TM gap above band 4 of a rectangular photonic crystal of round rods, with plane group pg

Light in the plane of an infinite crystal obeys −∇²E = (2πν)² εE, for the field perpendicular to the plane, where ν is 1 over the vacuum wavelength. The cell is spanned by perpendicular vectors of lengths 1 and 0.8. With centres in fractional coordinates, ε = 16 in discs of radius 0.12 centred at (0.4, 1/2) and (0.6, 0); ε = 16 in discs of radius 0.08 centred at (0, 0.4) and (0, 0.9); and ε = 1 elsewhere. Bound max ν₄(k) and min ν₅(k) over the Brillouin zone.

Bounds, including that on |k|, are rounded outwards (lower ones down, upper ones up). So are the percentages that bound gap/midgap, which come from the printed bounds on ν.

Wave vectors are listed in the reciprocal basis, so exp(2πi G·r) is periodic for integers G = (h, j), and |G|² = h² + 1.5625j². The discs fill f = 2×π×0.12²/0.8 ≈ 0.1131 and 2×π×0.08²/0.8 ≈ 0.050265 of the cell. So ε has mean 3.450 and Fourier coefficients 15 × Σ f F S, where F = 2J₁(x)/x at x = 2π|G| × radius, and S is the mean of exp(−2πi G·r) over the centres. These are the first few, with each entry calculated from unrounded values:

G | G² | x | F | S | coefficient
(1, 0) | 1 | 0.75, 0.50 | 0.931, 0.969 | −0.809, 1 | −0.547
(0, 1) | 1.5625 | 0.94, 0.63 | 0.893, 0.951 | 0, 0 | 0
(1, 1) | 2.5625 | 1.21, 0.80 | 0.829, 0.921 | 0.588i, 0 | 0.826i
(2, 0) | 4 | 1.51, 1.01 | 0.741, 0.879 | 0.309, 1 | 1.051
(2, 1) | 5.5625 | 1.78, 1.19 | 0.654, 0.834 | −0.951i, 0 | −1.054i
(0, 2) | 6.25 | 1.88, 1.26 | 0.617, 0.815 | 1, 0.309 + 0.951i | 1.237 + 0.585i
(1, 2) | 7.25 | 2.03, 1.35 | 0.566, 0.788 | −0.809, 0.309 + 0.951i | −0.593 + 0.565i

Write [g] for a function's matrix in the kept plane waves. Ritz's method, with [ε], gives upper bounds. By Cauchy–Schwarz, multiplication by a positive g is at least the operator that is [1/g]⁻¹ on those waves and 0 on the rest. Apply that to g = c − ε, with a constant c > 16. The omitted waves then decouple and see ε = c. So replacing [ε] by c − [1/g]⁻¹ gives lower bounds, so long as each omitted wave has |k + G|² ≥ cν².

Symmetry and time reversal leave 1/4 of the zone, a quadrilateral with corners Γ = (0, 0), X = (1/2, 0), Y = (0, 1/2) and S = (1/2, 1/2). There |k| ≤ 0.801, so c = (least omitted |G| − 0.801)²/0.8², rounded down, serves up to ν = 0.8. Where a coarse search puts the edges:

waves | next G² | c | ν₄ at Γ | ν₅ at (0, 1/4) | time
15 | 6.25 | 4.51 | ≤ 0.610, no lower bound | ≤ 0.809, no lower bound | 5 ms
47 | 18.0625 | 18.5 | [0.497, 0.582] | [0.607, 0.729] | 18 ms
133 | 55.0625 | 68.4 | [0.5639, 0.5708] | [0.7002, 0.7102] | 0.1 s
353 | 140.5625 | 190 | [0.5688, 0.5703] | [0.7066, 0.7087] | 1.3 s

With 353 waves, the symmetry points and corners have:

k | vacuum ν² | ν₄ | ν₅
Γ | 0, 1 (×2), 25/16 (×2) | [0.568, 0.571] | [0.733, 0.736]
X | 1/4 (×2), 29/16 (×4) | [0.565, 0.567] | [0.734, 0.737]
Y | 0.39 (×2), 1.39 (×4) | [0.491, 0.493] | [0.722, 0.725]
S | 0.64 (×4), 2.64 (×4) | [0.447, 0.449] | [0.743, 0.746]

The quadratic form is convex in k. So on a triangle, the top Ritz value in the centre's four lowest states is greatest at a corner, and bounds ν₄ from above. Five triangles give ν₄ ≤ 0.6086, as the worst cell keeps the better bound that the same test gave on a larger cell, from which it was cut:

corners | its ν there | bound kept from a larger cell
Γ, (0, 1/4), (1/4, 1/4) | 0.5902, 0.5478, 0.5483 | –
Γ, X, (1/4, 1/4) | 0.5848, 0.5798, 0.5556 | –
(0, 1/4), Y, (1/4, 1/4) | 0.5481, 0.5063, 0.5458 | –
(1/4, 1/4), Y, S | 0.5483, 0.5270, 0.4674 | –
(1/4, 1/4), X, S | 0.5418, 0.6101, 0.4793 | 0.6086 on Γ, X, S

For ν₅, take the lower-bound form, replace it by its tangent in k at the centre, and add a large penalty, of rank four, on its own four lowest states there. The least eigenvalue is then at most ν₅², and concave in k, so it's least at a corner. Five triangles give ν₅ ≥ 0.6947:

corners | its ν there
Γ, (0, 1/4), (1/4, 1/4) | 0.7195, 0.7007, 0.7058
Γ, X, (1/4, 1/4) | 0.7100, 0.7219, 0.7059
(0, 1/4), Y, (1/4, 1/4) | 0.7003, 0.7061, 0.7075
(1/4, 1/4), Y, S | 0.7079, 0.6947, 0.7270
(1/4, 1/4), X, S | 0.7129, 0.7052, 0.7186

Now bisect the worst cell repeatedly, each half keeping its parent's bound if that is better.

triangles | max ν₄ ≤ | min ν₅ ≥ | gap/midgap ≥ | time
2 + 2 | 0.6380 | 0.6711 | 5.0% | 0.8 s
5 + 5 | 0.6086 | 0.6947 | 13.2% | 2.4 s
20 + 20 | 0.5728 | 0.7052 | 20.7% | 10 s
80 + 80 | 0.5703 | 0.7060 | 21.2% | 47 s

So 0.5703 < ν < 0.7060 has no TM mode. Conversely ν₄ ≥ 0.5688 at Γ and ν₅ ≤ 0.7083 at (0, 5/16), which encloses both edges and limits the ratio to 21.9%. Before rounding, the cutoff's uncertainty in those two levels makes up 94% of the enclosures' combined width. Those two Ritz states hold 93% and 78% of their electric energy where ε = 16.

TE modes fill this gap: band 2 runs from below 0.442 at X to above 0.715 at Γ.

With 147 waves and other sizes:

radius | max ν₄ | min ν₅
0.105, 0.065 | [0.632, 0.647] | [0.780, 0.798]
0.115, 0.075 | [0.581, 0.593] | [0.721, 0.738]
0.125, 0.085 | [0.541, 0.552] | [0.669, 0.684]
0.135, 0.095 | [0.509, 0.519] | [0.622, 0.636]

Raising ε anywhere lowers every frequency, so 0.593 < ν < 0.669 stays free of TM modes even if each radius errs independently by up to 0.005.